Delsarte–Yudin bounds for 256 particles on the sphere S⁹ with the long-range repulsion −r

N = 256 classical particles lie on the unit sphere in ℝ¹⁰, and r is the chord between two. The energy E sums −r over all 32640 pairs, and E₀ is its minimum.

Bounds are rounded outwards (lower ones down, upper ones up). Gaps come from the printed bounds, and shares of the gap are rounded so that they add up.

With t = x·y = 1 − r²/2, a pair has f(t) = −(2 − 2t)^(1/2). The zonal polynomials of S⁹ are P₁ = t, P₂ = (10t² − 1)/9, P₃ = (4t³ − t)/3, P₄ = (56t⁴ − 24t² + 1)/33, P₅ = (224t⁵ − 140t³ + 15t)/99, P₆ = (1344t⁶ − 1120t⁴ + 210t² − 5)/429, … By the addition theorem, each structure factor S_k = 1 + (1/128) Σ_pairs P_k(t) is a sum of squares. For h = Σ c_k P_k,
E = 32768 c₀ − 128 h(1) + Σ_pairs (f − h) + 128 Σ_(k≥1) c_k S_k,
so E₀ ≥ 32768 c₀ − 128 h(1) if h ≤ f and c₁, c₂, … ≥ 0.

Where should h touch f? The uniform moments are ⟨t^j⟩ = 0, 1/10, 0, 1/40, 0, 1/112, … If S₁ to S_m vanished, a particle's 255 partners would have Σ t^j = 256⟨t^j⟩ − 1 = −1, 123/5, −1, 27/5, −1, 9/7, … up to j = m. Rule m, the Gauss or Radau quadrature for these sums, puts w partners at each root t of a polynomial. As f's derivatives are nonnegative, its Hermite interpolant there is an h ≤ f. Each has c_k ≥ 0, and proves E₀ ≥ 128 Σ w f. The last column is the rule's own 1 + Σ w P_(m+1)(t), which no real configuration can make negative. All entries are calculated from the unrounded t and w.
m | polynomial | t (w) | f(t) | lower bound | S_(m+1)
1 | 255t + 1 | −0.004 (255) | −1.417 | −46251 | −27
2 | (t + 1)(635t − 59) | −1 (22.59), 0.093 (232.41) | −2.000, −1.347 | −45852 | −29
3 | 1225t² + 45t − 118 | −0.329 (121.58), 0.293 (133.42) | −1.631, −1.190 | −45688.2 | −5.1
4 | (t + 1)(708t² − 73t − 59) | −1 (3.39), −0.242 (143.86), 0.345 (107.76) | −2.000, −1.576, −1.145 | −45673.58 | −4.5
5 | 764t³ + 180t² − 161t − 15 | −0.553 (35.63), −0.088 (142.34), 0.405 (77.03) | −1.762, −1.475, −1.091 | −45667.40 | 0.21
At m = 6 the rule needs w = −0.22 at t = −1. Rule 5 has S₇ = 2.6, S₈ = 1.8, S₉ = −0.13, S₁₀ = 0.60, S₁₁ = 1.5.

For an explicit h of degree 5, round the nodes to −0.6, −0.6, −0.1, −0.1, 0.4, 0.4 (doubled where h is tangent). Calculated unrounded and shown to 6 decimals, f's divided differences are
order 0: −1.788854, −1.788854, −1.48324, −1.48324, −1.095445, −1.095445
order 1: 0.559017, 0.611229, 0.6742, 0.775589, 0.912871
order 2: 0.104425, 0.125941, 0.202779, 0.274564
order 3: 0.043032, 0.076838, 0.14357
order 4: 0.033805, 0.066732
order 5: 0.032927
h = −1.788854 + 0.559017(t + 0.6) + 0.104425(t + 0.6)² + 0.043032(t + 0.6)²(t + 0.1) + 0.033805(t + 0.6)²(t + 0.1)² + 0.032927(t + 0.6)²(t + 0.1)²(t − 0.4)
= −1.414228 + 0.706834t + 0.17572t² + 0.092006t³ + 0.066732t⁴ + 0.032927t⁵
= −1.394988 + 0.732776 P₁ + 0.183887 P₂ + 0.084439 P₃ + 0.039324 P₄ + 0.014553 P₅.
Here f − h = (t + 0.6)²(t + 0.1)²(t − 0.4)² f⁽⁶⁾(ξ)/720 ≥ 0, h(1) = −0.340009 and E₀ ≥ −45667.5.

Rule 5 violates S₉ ≥ 0. Linear programs go further, with h ≤ f proved in interval arithmetic.
degree | k > 5 held at S_k ≈ 0 | nearest shells t (w) with w ≥ 0.01, uncertified | lower bound | next S_k ≤ −0.002 (k ≤ 20) | seconds
9 | 9 | −0.471 (19.83), −0.081 (139.7), 0.406 (76.22) | −45667.34 | – | 0.07

The best of 26 numerical descents has, numerically, 256 inequivalent sites, with t from −0.824 to 0.576. Its verified energy gives −45667.34 ≤ E₀ ≤ −45666.16. Random positions average −45525.5, so the correlation energy (the amount that the upper bound saves) is 140.7. Relative to the correlation energy, the gap is 416% at degree 1, 132% at 2, 16% at 3, 5.3% at 4, 0.88% at 5 and 0.84% at 9.

Of the remaining gap of 1.18, Σ (f − h) supplies 60.2% (all shares are uncertified, and from unrounded values). Here the trial's pairs are assigned to the relaxed optimum's nearest shell in t:
r | partners, relaxed | partners, trial | share of gap
1.090 | 76.2 | 80.43 | 46.2%
1.470 | 140 | 127.08 | 10.1%
1.715 | 19.8 | 34.7 | 0.7%
1.784 | 19.2 | 12.8 | 3.2%
The S_k supply 39.8%. Forbidding P_k at degree 9 adds the last column to the relative gap. A 0 means zero within the solvers' tolerance.
k | c_k | relaxed S_k | trial S_k | share of gap | loss
1 | 0.733 | 0 | 2.3×10⁻¹¹ | under 0.1% | 7200%
2 | 0.184 | 0 | 3.8×10⁻⁶ | under 0.1% | 371%
3 | 0.0844 | 0 | 0.00011 | 0.1% | 106%
4 | 0.0392 | 0 | 0.0029 | 1.2% | 14%
5 | 0.0144 | 0 | 0.052 | 8.3% | 3.7%
6 | 0 | 0.28 | 1.1 | 0% | 0
7 | 0 | 2.5 | 1.7 | 0% | 0
8 | 0 | 1.8 | 1.1 | 0% | 0
9 | 0.00337 | 0 | 0.82 | 30.2% | 0.039%

No slack term can exceed the gap, so a ground state has S₁ ≤ 1.18/(128c₁) ≤ 0.013, or |Σx| ≤ 1.9.